Delsarte–Yudin and Cohn–Woo three-point bounds for 41 particles on the sphere S¹⁴ with the logarithmic repulsion −ln r

N = 41 classical particles lie on the unit sphere in ℝ¹⁵, and r is the chord between two. The energy E sums −ln r over all 820 pairs, and E₀ is its minimum.

Bounds are rounded outwards (lower ones down, upper ones up). The percentages that pairs and triples leave or close come from the printed bounds, and shares of the slack are rounded so that they add up.

With t = x·y = 1 − r²/2, a pair has f(t) = −½ ln(2 − 2t). The zonal polynomials of S¹⁴ are P₁ = t, P₂ = (15t² − 1)/14, P₃ = (17t³ − 3t)/14, P₄ = (323t⁴ − 102t² + 3)/224, … By the addition theorem, each structure factor S_k = 1 + (2/41) Σ_pairs P_k(t) is a sum of squares. For h = Σ c_k P_k,
E = 840.5 c₀ − 20.5 h(1) + Σ_pairs (f − h) + 20.5 Σ_(k≥1) c_k S_k,
so E₀ ≥ 840.5 c₀ − 20.5 h(1) if h ≤ f and c₁, c₂, … ≥ 0.

Where should h touch f? The uniform moments are ⟨t^j⟩ = 0, 1/15, 0, 1/85, … If S₁ to S_m vanished, a particle's 40 partners would have Σ t^j = 41⟨t^j⟩ − 1 = −1, 26/15, −1, −44/85, … up to j = m. Rule m, the Gauss or Radau quadrature for these sums, puts w partners at each root t of a polynomial. As f's derivatives are nonnegative, its Hermite interpolant there is an h ≤ f. Each has c_k ≥ 0, and proves E₀ ≥ 20.5 Σ w f. The last column is the rule's own 1 + Σ w P_(m+1)(t), which no real configuration can make negative. All entries are calculated from the unrounded t and w.
m | polynomial | t (w) | f(t) | lower bound | S_(m+1)
1 | 40t + 1 | −1/40 (40) | −0.3589 | −294.32 | −1.8
2 | (t + 1)(585t − 11) | −1 (1.72), 0.019 (38.28) | −0.6931, −0.3371 | −288.97 | −0.87
3 | 375t² + 210t − 11 | −0.608 (4.46), 0.048 (35.54) | −0.5841, −0.3219 | −287.916 | 1.6
At m = 4, the rule has a root outside (−1, 1). Rule 3 has S₅ = 1.1, S₆ = 0.83, S₇ = 1.0, S₈ = 1.0, S₉ = 1.0, and nothing negative up to k = 16, so by duality those degrees add nothing.

For an explicit h of degree 3, round the nodes to −0.6, −0.6, 0, 0 (doubled where h is tangent). Calculated unrounded and shown to 6 decimals, f's divided differences are
order 0: −0.581575, −0.581575, −0.346574, −0.346574
order 1: 0.3125, 0.39167, 0.5
order 2: 0.131949, 0.180551
order 3: 0.081002
h = −0.581575 + 0.3125(t + 0.6) + 0.131949(t + 0.6)² + 0.081002(t + 0.6)²t
= −0.346574 + 0.5t + 0.229152t² + 0.081002t³
= −0.331297 + 0.514294 P₁ + 0.213875 P₂ + 0.066707 P₃.
Here f − h = (t + 0.6)²t² f⁽⁴⁾(ξ)/24 ≥ 0, h(1) = 0.46358 and E₀ ≥ −287.96.

Could real particles follow rule 3? Call its shells A, B. The polynomials ℓ_a = Σ ℓ_ak P_k that are 1 on shell a and 0 on the others are 0.0735 − 1.5233 P₁, 0.9265 + 1.5233 P₁. Sums of their products would be uniform averages, so a pair in shell c, at t, would carry 41 Σ ℓ_ak ℓ_bk P_k(t)/n_k − ℓ_a(1)δ_bc − ℓ_b(1)δ_ac triangles with the other sides a and b, where n_k = 1, 15 counts harmonics. The table uses the unrounded t and ℓ.
ab on c | Gram determinant | count
AA on A | −0.56 | −0.737
AB on A | 0.293 | 4.199
BB on A | 0.623 | 31.339
AA on B | 0.293 | 0.527
AB on B | 0.623 | 3.935
BB on B | 0.993 | 30.603
The count is negative for AA on A. About one particle, each of its B partners would see others at azimuthal cosines −0.612 (×3.935), 0.046 (×30.603), so (from the unrounded values) their structure factors on S¹³ would start 0, 0, 0.12, 1.59, 1.13, 0.81.

For three distinct particles x, y, z let u = x·y, v = x·z, p = y·z − uv and q = (1 − u²)(1 − v²). The zonal polynomials of the azimuths about x become Q₀ = 1, Q₁ = p, Q₂ = (14p² − q)/13, Q₃ = (16p³ − 3pq)/13, Q₄ = (96p⁴ − 32p²q + q²)/65, Q₅ = (24p⁵ − 12p³q + pq²)/13, … Averaged over triples, M_k[i, j] = 39⟨u^i v^j Q_k⟩ + ⟨u^(i+j) (1 − u²)^k⟩ is positive semidefinite, by the same addition theorem, and the Gram determinant requires q ≥ p². A semidefinite program adds this up to total degree D, and interval arithmetic verifies its bound.
D | moments | nearest shells t (w) with w > 0.06, uncertified | lower bound | seconds
6 | 22 | −1 (0.1), −0.59 (4.2), 0.01 (18.4), 0.08 (17.2) | −287.872 | 0.1
8 | 40 | −0.72 (2.5), −0.21 (5.4), 0.06 (31.8), 0.43 (0.2) | −287.701 | 0.8
10 | 66 | −1 (0.2), −0.72 (2.3), −0.3 (1.3), −0.01 (27.7), 0.18 (8.5) | −287.6598 | 1.7
12 | 101 | …, −0.91 (0.1), −0.7 (2.6), −0.12 (1), 0.002 (31.8), 0.25 (4.3) | −287.6401 | 4.4
14 | 146 | −1 (0.1), −0.7 (2.8), 0 (32.9), 0.25 (4.2) | −287.6400 | 15
16 | 203 | −1 (0.1), −0.7 (2.8), 0 (32.9), 0.25 (4.2) | no gain | 14

The best of 1000 numerical descents has, numerically, 5 kinds of site (32 + 4 + 2 + 2 + 1), with t from −1 to 0.340. Its verified energy gives −287.6400 ≤ E₀ ≤ −287.5699. Random positions average −269.03, so the correlation energy (the amount that the upper bound saves) is 18.54. Pairs alone leave 1.9% of the correlation energy. Triples close 12.7% of that at D = 6, 62.1% at D = 8, 74.0% at D = 10, 79.7% at D = 12, 79.7% at D = 14 and 79.7% at D = 16, leaving 0.38%.

At D = 8 the gain over pairs (uncertified) falls to 53% without M₀, 18% without M₁ and 51% without M₂. It stays above 95% without any one of q ≥ p², M₃ and M₄. At D = 14, S₁ to S₅ are 0, 0.0027, 0, 1.9, 0.75 in the relaxed optimum (where 0 means under 10⁻⁴) and 0, 0.0029, 0.00015, 2.0, 0.57 in the trial. On the trial, the certificate's slack comes from penalized triangles (45%), M₂ (20%), M₃ (18%), pairs off the contacts (16%) and smaller terms (1%). No pair's slack can exceed the gap, so interval bounds on it show that a ground state has every r ≥ 0.39.